The mixture A₆B₆ in a one-dimensional trap, with contact forces

Six bosons A of mass 1 and six bosons B of mass 3 move in ℝ, each with p²/2m + ½mx² (ħ = ω = 1). A pair at distance r has V = 0.1δ(r) for AA, V = −0.3δ(r) for AB and V = 0.1δ(r) for BB. E is the ground-state energy.

Bounds, including those on the pairs' levels, are rounded outwards (lower ones down, upper ones up). The gap and percentages come from the printed numbers.

The total mass is 6 + 18 = 24. Post's identity makes H − 1/2 a sum of pair terms ½wp² + ½kr² + V, with k = mm′/24 and w = (m + m′)²/(24mm′). For gδ(r) the lowest level is η√(wk), where 2Γ(¾ − η/2)/Γ(¼ − η/2) = −γ and γ = g/(w³k)^¼.
pair | number | k | w | √(wk) | γ | η | level ≥
AA | 15 | 1/24 | 1/6 | 0.08333 | 0.8485 | 0.8506 | 0.0708
AB | 36 | 1/8 | 2/9 | 0.1667 | −1.55885 | −1.1280 | −0.1881
BB | 15 | 3/8 | 1/6 | 0.2500 | 0.4899 | 0.7296 | 0.1824
So E ≥ 0.5 + 15 × 0.0708 − 36 × 0.1881 + 15 × 0.1824 = −2.4736.

The internal kinetic energy of A₆ and B₆ can be reshared, since any normalized mix of pᵢ − P/N, pⱼ − P′/N′ and two species' relative momentum is conjugate to r, with P and P′ their total momenta. A share s from N bosons of total mass M gives like pairs w = 4s/M, and n unlike pairs √w = Σ√(s(N − 1)²/Mn) + √((M + M′)²/24MM′n). A gives 0.061 (was 1/4) to AA and 0.939 (was 3/4) to AB; B gives 0.772 (was 1/4) to AB and 0.228 (was 3/4) to BB (20 ms to optimize).
pair | w, rounded down | √(wk) | γ | η | level ≥
AA | 0.061 × 2/3 ≥ 0.040666 | 0.04116 | 2.444 | 1.1375 | 0.0468
AB | [√(0.939 × 25/216) + √(0.772 × 25/648) + √(1/162)]² ≥ 0.33734 | 0.2053 | −1.1398 | −0.5147 | −0.1057
BB | 0.228 × 2/9 ≥ 0.050666 | 0.13784 | 1.1966 | 0.94107 | 0.1297
Now E ≥ 0.5 + 15 × 0.0468 − 36 × 0.1057 + 15 × 0.1297 = −0.6577.

From above take exp(−½Σar²), with a = 0.027 for AA, 0.27 for AB and 0.32 for BB. A pair has ⟨r²⟩ = (1/2)R and ⟨δ⟩ = 1/√(πR), where R is its resistance in a network of conductances a. Modes within A have stiffness 6 × 0.027 + 6 × 0.27 = 1.782 and within B have stiffness 6 × 0.27 + 6 × 0.32 = 3.54. Energies are rounded up.
pair | R | (1/4)a(1/m + 1/m′) | (1/4)kR | ⟨V⟩ | all such pairs
AA | 2/1.782 ≈ 1.122 | 0.0135 | 0.0117 | 0.0533 | 1.1775
AB | (5/6)/1.782 + (5/6)/3.54 + 1/9.720 ≈ 0.8059 | 0.0900 | 0.0252 | −0.1885 | −2.6388
BB | 2/3.54 ≈ 0.5650 | 0.0534 | 0.0530 | 0.0751 | 2.7225
With the centre of mass, E ≤ 1.7612.

So −0.6577 ≤ E ≤ 1.7612. The gap 2.4189 is 28% of the trial state's Σ|⟨V⟩| = 8.71, and resharing closed 43% of Post's. Gaussians of the unrounded widths overshoot the reshared levels by totals of 0.4089 for AA, 1.6936 for AB and 0.3123 for BB, leaving 0.0041 for the trial state's extra kinetic energy and rounding. Attraction wins, as E is below the free 6. Without the trap this state has internal energy −0.616 or less, so some of the atoms bind by themselves.

Changing only AB gives:
V for AB | A's share to AB | Post | reshared | upper
0.3δ(r) | 0.8 | 10.385 | 10.410 | 12.022
−0.15δ(r) | 0.88 | 3.689 | 4.012 | 4.892
−0.6δ(r) | 0.983 | −24.711 | −15.009 | −6.651